Positive kernels for the spin-½ chain with Ising couplings (3/4)^(r − 1) and a transverse field

Each site n ∈ ℤ has a spin Sₙ of length ½ (ħ = 1), and

H = Σₙ Σᵣ J(r) SˣₙSˣₙ₊ᵣ + Σₙ [−0.75 Sᶻₙ],

with J(r) = (3/4)^(r − 1) for every r ≥ 1. Bound the ground-state energy per site, e, with no cut-off on the range.

Bounds are rounded outwards (lower ones down, upper ones up), and each term of a lower bound, such as the self-energy, is rounded down. Gaps and percentages come from the printed numbers.

For a block of ℓ adjacent spins with total spin T, let Q(ℓ) = (Tˣ)² ≥ 0. Summed over positions, it holds each pair at distance r < ℓ with weight 2(ℓ − r), and each (Sˣₙ)² with weight ℓ. Since J = 1, 3/4, 9/16, 27/64, 81/256, 243/1024, … is convex, the numbers a(ℓ) = [J(ℓ − 1) − 2J(ℓ) + J(ℓ + 1)]/2 are positive: a(4) = 9/512, a(5) = 27/2048, a(6) = 81/8192, a(7) ≈ 0.00742, …. Per site, the sum of a(ℓ)Q(ℓ) over ℓ ≥ 4 is ½G(0) (Sˣₙ)² + Σᵣ G(r) SˣₙSˣₙ₊ᵣ, where G equals J for r ≥ 3 and continues inwards along a straight line, G(2) = 45/64, G(1) = 27/32 and G(0) = 63/64. G is called a positive kernel because this operator is nonnegative. Odd blocks have half-integer spin and Q ≥ 1/4, so it is even at least (1/4)[a(5) + a(7) + …] ≥ 0.0075.

Taking that operator out of H leaves J − G = 5/32 at r = 1 and 3/64 at r = 2, the short-range terms, and the self-energy −(63/128) (Sˣₙ)² = −63/512. Apart from that constant, this is the sum of the translates of

K = (5/64) (Sˣ₁Sˣ₂ + Sˣ₂Sˣ₃) + (3/64) Sˣ₁Sˣ₃ − (1/4) (Sᶻ₁ + Sᶻ₂ + Sᶻ₃),

and so at least K's lowest level per site. The sectors of K begin at −0.3767 for even parity of the number of steps down from all spins up and −0.148 for odd. So e ≥ −0.3767 − 0.1231 + 0.0075 = −0.4923.

A matrix-product state of bond dimension 24, with blocks of over 49 spins bounded piecewise by Cauchy–Schwarz, gives e ≤ −0.416. It has ⟨Q(4)⟩ = 0.67, ⟨Q(5)⟩ = 0.78, ⟨Q(6)⟩ = 0.88, ⟨Q(7)⟩ = 0.98 and ⟨Q(12)⟩ = 1.49. Its Σ a(ℓ)[⟨Q(ℓ)⟩ − min Q(ℓ)] over 4 ≤ ℓ ≤ 49 is 0.0615, which is 81% of the gap from −0.416 down to −0.4923.

Using only blocks with ℓ ≥ 6 gives G(0), …, G(4) ≈ 0.7119, 0.6328, 0.5537, 0.4746, 0.3955, so J − G ≈ 0.3672, 0.1963, 0.0879, 0.0264. Sharing each remaining term unevenly among its copies on five spins gives

K = 0.06 Sˣ₁Sˣ₂ + 0.1236 Sˣ₂Sˣ₃ + 0.1236 Sˣ₃Sˣ₄ + 0.06 Sˣ₄Sˣ₅ + 0.06 Sˣ₁Sˣ₃ + 0.0763 Sˣ₂Sˣ₄ + 0.06 Sˣ₃Sˣ₅ + 0.04395 Sˣ₁Sˣ₄ + 0.04395 Sˣ₂Sˣ₅ + 0.0264 Sˣ₁Sˣ₅ − 0.04 Sᶻ₁ − 0.18 Sᶻ₂ − 0.31 Sᶻ₃ − 0.18 Sᶻ₄ − 0.04 Sᶻ₅.

The sectors of K begin at −0.382501 for even parity and −0.346 for odd. So e ≥ −0.3826 − 0.0890 (self-energy) + 0.0042 (odd blocks) − 0.0001 (rounding of the couplings) = −0.4675.

Below, couplings that fit in a cluster are bounded by minimizing over density matrices with equal left and right marginals. The longer ones are each set to their least value, −0.25 J(r), or absorbed in a kernel that equals J at those distances. It is the straight line, or an optimized one that may hold any squares of weighted sums of 25 adjacent spins and reweight the odd blocks. A gap is the distance to −0.416 as a fraction of |e| ≈ 0.416.

spins | ΣJ beyond the cluster | bond by bond | gap | straight line | gap | optimized | gap | its time
3 | 2.3 | −1.012 | 143% | −0.4922 | 18% | −0.479 | 15% | 0.2 s
4 | 1.7 | −0.870 | 109% | −0.478 | 15% | −0.466 | 12% | 0.2 s
5 | 1.3 | −0.760 | 83% | −0.4673 | 12% | −0.457 | 9.9% | 0.2 s
6 | 0.95 | −0.677 | 63% | −0.457 | 9.9% | −0.449 | 7.9% | 0.4 s
7 | 0.71 | −0.613 | 47% | −0.450 | 8.2% | −0.443 | 6.5% | 1 s

Altogether −0.443 ≤ e ≤ −0.416. The lower bound comes from the table's optimized entry for seven spins, by a separate certificate that is not printed. On seven spins the optimized kernel leaves a gap of 0.027, 7.3 times smaller than the 0.197 from bounding far bonds one by one. The kernels there, and the uncertified means of SˣₙSˣₙ₊ᵣ, are:

r | J | straight-line G | optimized G | mean with the optimized G | in the trial state
0 | – | 0.49 | 0.37 | – | –
1 | 1.0 | 0.44 | 0.33 | −0.034 | −0.041
2 | 0.75 | 0.40 | 0.30 | −0.016 | −0.018
3 | 0.56 | 0.36 | 0.27 | −0.010 | −0.008
4 | 0.42 | 0.31 | 0.25 | −0.010 | −0.004
5 | 0.32 | 0.27 | 0.23 | −0.016 | −0.002
6 | 0.24 | 0.22 | 0.20 | −0.034 | −0.001